Ground-state phase diagram of the Blume–Capel model on the triangular lattice

The infinite triangular lattice consists of the integer points (x, y), with metric R² = x² + xy + y². Each site has a spin S = 0 or ±1, and H = Σ J SᵢSⱼ + Σ D Sᵢ², counting each pair once, with couplings labelled by symmetry class.

class | R² | example | pairs per site
1 | 1 | (0,0) to (1,0) | 3
2 | 3 | (0,0) to (1,1) | 3

Bound the ground-state energy per site, E₀, for all real J₁, J₂ and D.

With spatial averages Q = ⟨S²⟩ and C = ⟨SᵢSⱼ⟩, the energy per site is E = DQ + 3J₁C₁ + 3J₂C₂. An inequality that holds in every state of a small cluster can be averaged over all the cluster's symmetry images. That makes it a linear constraint on these moments in any configuration, periodic or not. Below, a, b, c, … are the values on a cluster's sites, in order, and brackets give the classes of their pairs.

On the pair a (0,0), b (1,1) [in class 2], the integer N = a−b has ⟨N⟩ = 0 and ⟨N²⟩ = 2Q − 2C₂, so N(N−1) ≥ 0 gives L₁ = Q − C₂ ≥ 0.
On the equilateral triangle a (2,0), b (0,1), c (1,2) [all pairs in class 2], ab + ac + bc ≥ −1 in all 3³ states, so L₂ = 1 + 3C₂ ≥ 0.
On (0,0), (1,0), (0,1) [all pairs in class 1], ab + ac + bc ≥ −1 in all 3³ states, so L₃ = 1 + 3C₁ ≥ 0.
On the centred triangle a (1,−1), b (−1,0), c (0,0), d (0,1) [ac, bc, cd in class 1; ab, ad, bd in 2], a² + b² + d² + 2ab − ac + 2ad − bc + 2bd − cd ≥ 0 in all 3⁴ states, so L₄ = Q − C₁ + 2C₂ ≥ 0.
On the sites of L₄, a² + b² + d² + 2ab + ac + 2ad + bc + 2bd + cd ≥ 0 in all 3⁴ states, so L₅ = Q + C₁ + 2C₂ ≥ 0.
On the rhombus a (0,0), b (1,0), c (0,1), d (1,1), add these lines, whose means follow the arrows:
  2(a² + d²) + b² + c² → 6Q
  2bc − 3(ab + ac + bd + cd) → −10C₁
  4ad → 4C₂
Over 3⁴ states the least sum is 0, so L₆ = 3Q − 5C₁ + 2C₂ ≥ 0.
On the sites of L₆, add:
  2(b² + c²) + a² + d² → 6Q
  4bc + 3(ab + ac + bd + cd) → 16C₁
  2ad → 2C₂
Over 3⁴ states the least sum is 0, so L₇ = 3Q + 8C₁ + C₂ ≥ 0.
On the sites of L₄, 2c² + ab − 2ac + ad − 2bc + bd − 2cd ≥ −1 in all 3⁴ states, so L₈ = 1 + 2Q − 6C₁ + 3C₂ ≥ 0.
On the centred triangle a (1,−1), b (−1,0), c (0,0), d (0,1), add:
  2c² + a² + b² + d² → 5Q
  −3(ac + bc + cd) → −9C₁
  2(ab + ad + bd) → 6C₂
Over 3⁴ states the least sum is 0, so L₉ = 5Q − 9C₁ + 6C₂ ≥ 0.

These, with the obvious 1 − Q ≥ 0, enclose a polytope with 8 vertices. As E is linear, its least value at a vertex bounds E₀ from below.

vertex | k with Lₖ = 0 | Q | C₁ | C₂ | E
I | 1, 6, 8 | 1 | 1 | 1 | 3J₁ + 3J₂ + D
II | 1, 4, 5, 6, 7, 9 | 0 | 0 | 0 | 0
III | 2, 3, 5, 7 | 1 | −1/3 | −1/3 | D − J₁ − J₂
IV | 1, 3 | 1 | −1/3 | 1 | 3J₂ + D − J₁
V | 2, 4, 5 | 2/3 | 0 | −1/3 | (2D − 3J₂)/3
VI | 1, 3, 7 | 2/3 | −1/3 | 2/3 | (6J₂ + 2D − 3J₁)/3
VII | 2, 4, 8, 9 | 1 | 1/3 | −1/3 | J₁ − J₂ + D
VIII | 6, 8, 9 | 2/3 | 4/9 | 1/9 | (4J₁ + J₂ + 2D)/3

Periodic structures realize these:
I: S = −1 everywhere.
II: S = 0 everywhere.
III: S = −1 where y ≡ 0 mod 2; otherwise S = +1 (2-site cell).
IV: S = −1 where x − y ≡ 0 mod 3; otherwise S = +1 (3-site √3×√3 cell).
V: S = −1 where y ≡ 0 mod 3; S = +1 for 2; otherwise S = 0 (3-site cell).
VI: S = −1 where x − y ≡ 0 mod 3; S = +1 for 1; otherwise S = 0 (3-site √3×√3 cell).
VII: S = −1 where y ≡ 0, 1 mod 4; otherwise S = +1 (4-site cell).
VIII: S = −1 where y ≡ 0, 1 mod 6; S = +1 for 3, 4; otherwise S = 0 (6-site cell).

As all 8 are realized, the bound is always exact. A realized vertex is a ground state wherever no adjacent vertex (in brackets) is lower, for example:
II: 3J₁ + 3J₂ + D ≥ 0 (I), D ≥ J₁ + J₂ (III), 2D ≥ 3J₂ (V), 6J₂ + 2D ≥ 3J₁ (VI), J₁ + D ≥ J₂ (VII), 4J₁ + J₂ + 2D ≥ 0 (VIII).
III: J₁ + J₂ ≥ D (II), J₂ ≥ 0 (IV), 3J₁ ≥ D (V), 9J₂ ≥ D (VI), J₁ ≥ 0 (VII).
IV: J₁ ≥ 0 (I), J₂ ≤ 0 (III), 3J₂ + D ≤ 0 (VI).
V: 3J₂ ≥ 2D (II), D ≥ 3J₁ (III), 3J₁ + D ≥ 0 (VII).
VI: 3J₁ ≥ 6J₂ + 2D (II), D ≥ 9J₂ (III), 3J₂ + D ≥ 0 (IV).
VII: J₁ + 2J₂ ≥ 0 (I), J₂ ≥ J₁ + D (II), J₁ ≤ 0 (III), 3J₁ + D ≤ 0 (V), J₁ + 4J₂ ≥ D (VIII).
VIII: 5J₁ + 8J₂ + D ≥ 0 (I), 4J₁ + J₂ + 2D ≤ 0 (II), D ≥ J₁ + 4J₂ (VII).

The last table starts from the box in which each moment has its own range, and admits the Lₖ by cluster size. It counts the region's vertices and those that a structure realizes. The searches whose results were kept took 0.08 s, with candidate clusters and inequalities already listed.

inequalities | vertices | realized | relative volume
none | 8 | 1 | 8.10
up to 2 sites | 8 | 1 | 6.08
up to 3 sites | 8 | 3 | 2.25
up to 4 sites | 8 | 8 | 1.00